Bound states of a waveguide junction with four leads

· · · ← A · · · ·
· · · · B · ↑ · ↑
C · · D E F G H I
J K L M · N O P ·
· · ↓ · · · Q · ·

A to Q are unit squares. Each arrow continues its row or column to infinity. With hard walls, bound the eigenvalues λₙ of −∇² below the continuum.

Bounds are rounded outwards (lower ones down, upper ones up). Gaps and binding energies come from the printed numbers.

The leads are 1 wide, so the continuum's edge is π² = 9.869604. Cutting off the leads and separating these pieces, with Neumann conditions on all sides that aren't entirely wall, can only lower any level that lies below the edge:

piece | size | hard on | levels/π²
A | 1×1 | right, top | (1/2)² + (1/2)² = 1/2; too high: (1/2)² + (3/2)² = 5/2
B | 1×1 | left, right | too high: 1 + 0 = 1
CJ | 1×2 | left, bottom, top | (1/2)² + (1/2)² = 1/2; too high: (1/2)² + 1 = 5/4
DM, FN, HP | 1×2 | bottom, top | 0 + (1/2)² = 1/4; too high: 0 + 1 = 1
E | 1×1 | bottom | 0 + (1/2)² = 1/4; too high: 1 + (1/2)² = 5/4
GO | 1×2 | no side | 0 + 0 = 0; 0 + (1/2)² = 1/4; too high: 0 + 1 = 1
I | 1×1 | right, bottom | (1/2)² + (1/2)² = 1/2; too high: (1/2)² + (3/2)² = 5/2
K | 1×1 | bottom, top | too high: 0 + 1 = 1
L | 1×1 | top | 0 + (1/2)² = 1/4; too high: 1 + (1/2)² = 5/4
Q | 1×1 | left, right, bottom | too high: 1 + (1/2)² = 5/4

With ten values below 1, at most ten levels lie there. Hard walls around FGHNOP (3×2, with 13/36 and 25/36) prove at least two.

Cut each lead off. A hard wall at the cut raises the levels. A Robin wall with the coefficient κ = √(t − ε), where t is that lead's threshold, can only lower any level that lies below the energy ε. With ε at the edge, finite elements (Lehmann–Goerisch from below, Ritz from above) bracket the count:

lead kept, in widths | Robin levels ≥ | hard levels ≤ | count | time
0 | 2.636, 5.959, 6.316, 7.316, 7.560, 8.296, 8.568, 9.484, 10.14 | 3.171, 6.135, 7.584, 8.752, 9.280, 9.600, 10.97 | 6 to 8 | 0.9 s
1/2 | 2.920, 6.060, 7.202, 7.688, 7.985, 8.889, 9.060, 9.520, 10.14 | 2.956, 6.073, 7.428, 8.034, 8.384, 9.448, 9.689, 10.08 | 7 to 8 | 0.7 s
3/2 | 2.938, 6.066, 7.327, 7.812, 8.138, 9.094, 9.252, 9.538, 10.07 | 2.939, 6.068, 7.338, 7.833, 8.167, 9.207, 9.377, 9.606, 10.35 | 8 | 1.3 s

Putting ε at each level gives the lower bounds below, and trial tails that decay at the rate κ give the upper ones. Binding is the edge minus the upper bound.

n | κ | lower | upper | binding/edge | gap/binding
1 | 2.632 | 2.93837 | 2.93840 | 70.2% | 0.00043%
2 | 1.949 | 6.06679 | 6.06691 | 38.5% | 0.0032%
3 | 1.592 | 7.33219 | 7.33240 | 25.7% | 0.0083%
4 | 1.43 | 7.82197 | 7.82225 | 20.7% | 0.014%
5 | 1.31 | 8.15186 | 8.15225 | 17.4% | 0.023%
6 | 0.8512 | 9.14462 | 9.14472 | 7.34% | 0.014%
7 | 0.7485 | 9.30895 | 9.30905 | 5.68% | 0.018%
8 | 0.5581 | 9.55784 | 9.55794 | 3.16% | 0.032%

So exactly eight levels lie below the edge. The maps give the trial probabilities in percent (uncertified), with the sign of ψ, or ± where both signs matter.

n = 1, with 1% in the leads (rounding makes the sum 101%):
 ·  ·  ·  · <1  ·  ·  ·  ·
 ·  ·  ·  · <1  ·  ·  ·  ·
<1  ·  · <1 <1 10 31 10 <1
<1 <1 <1 <1  ·  9 30  9  ·
 ·  ·  ·  ·  ·  ·  1  ·  ·

n = 2, with under 1% in the leads:
  ·   ·   ·   ·  <1   ·   ·   ·   ·
  ·   ·   ·   ·  +1   ·   ·   ·   ·
 <1   ·   ·  +1  +6 +24  ±7 −22  −3
 <1  <1  <1  <1   · +15  ±6 −15   ·
  ·   ·   ·   ·   ·   ·  <1   ·   ·

n = 3, with 6% in the leads:
  ·   ·   ·   ·  +1   ·   ·   ·   ·
  ·   ·   ·   ·  +4   ·   ·   ·   ·
 <1   ·   · +16 +19  ±1  ±1  +3  +1
 <1  +3 +24 +17   ·  −1  −2  +1   ·
  ·   ·   ·   ·   ·   ·  <1   ·   ·

n = 4, with 9% in the leads:
  ·   ·   ·   ·  −1   ·   ·   ·   ·
  ·   ·   ·   ·  −4   ·   ·   ·   ·
 <1   ·   ·  −1 −14  −5  −5  −6  −2
 +1  +4 +23  +4   ·  +2 +15  ±1   ·
  ·   ·   ·   ·   ·   ·  +3   ·   ·

n = 5, with 10% in the leads:
  ·   ·   ·   ·  −1   ·   ·   ·   ·
  ·   ·   ·   ·  −4   ·   ·   ·   ·
 <1   ·   ·  −4 −12  ±4 +23  +2  <1
 <1  +2  +7  ±1   ·  −1 −19  −6   ·
  ·   ·   ·   ·   ·   ·  −4   ·   ·

n = 6, with 24% in the leads:
  ·   ·   ·   ·  −3   ·   ·   ·   ·
  ·   ·   ·   ·  −1   ·   ·   ·   ·
 <1   ·   ·  −2  ±1  +6  −9 +11 +30
 +1  +1  +1  −1   ·  +6  ±2  ±1   ·
  ·   ·   ·   ·   ·   ·  <1   ·   ·

n = 7, with 26% in the leads:
  ·   ·   ·   · +35   ·   ·   ·   ·
  ·   ·   ·   · +11   ·   ·   ·   ·
 +2   ·   ·  −6  −1  <1  <1  <1  <1
 +8  +5  ±2  −4   ·  <1  <1  <1   ·
  ·   ·   ·   ·   ·   ·  <1   ·   ·

n = 8, with 11% in the leads (rounding makes the sum 96%):
  ·   ·   ·   ·  −6   ·   ·   ·   ·
  ·   ·   ·   ·  ±1   ·   ·   ·   ·
+12   ·   ·  <1  +3  <1  <1  <1  −2
+42 +15  −2  −2   ·  <1  <1  <1   ·
  ·   ·   ·   ·   ·   ·  <1   ·   ·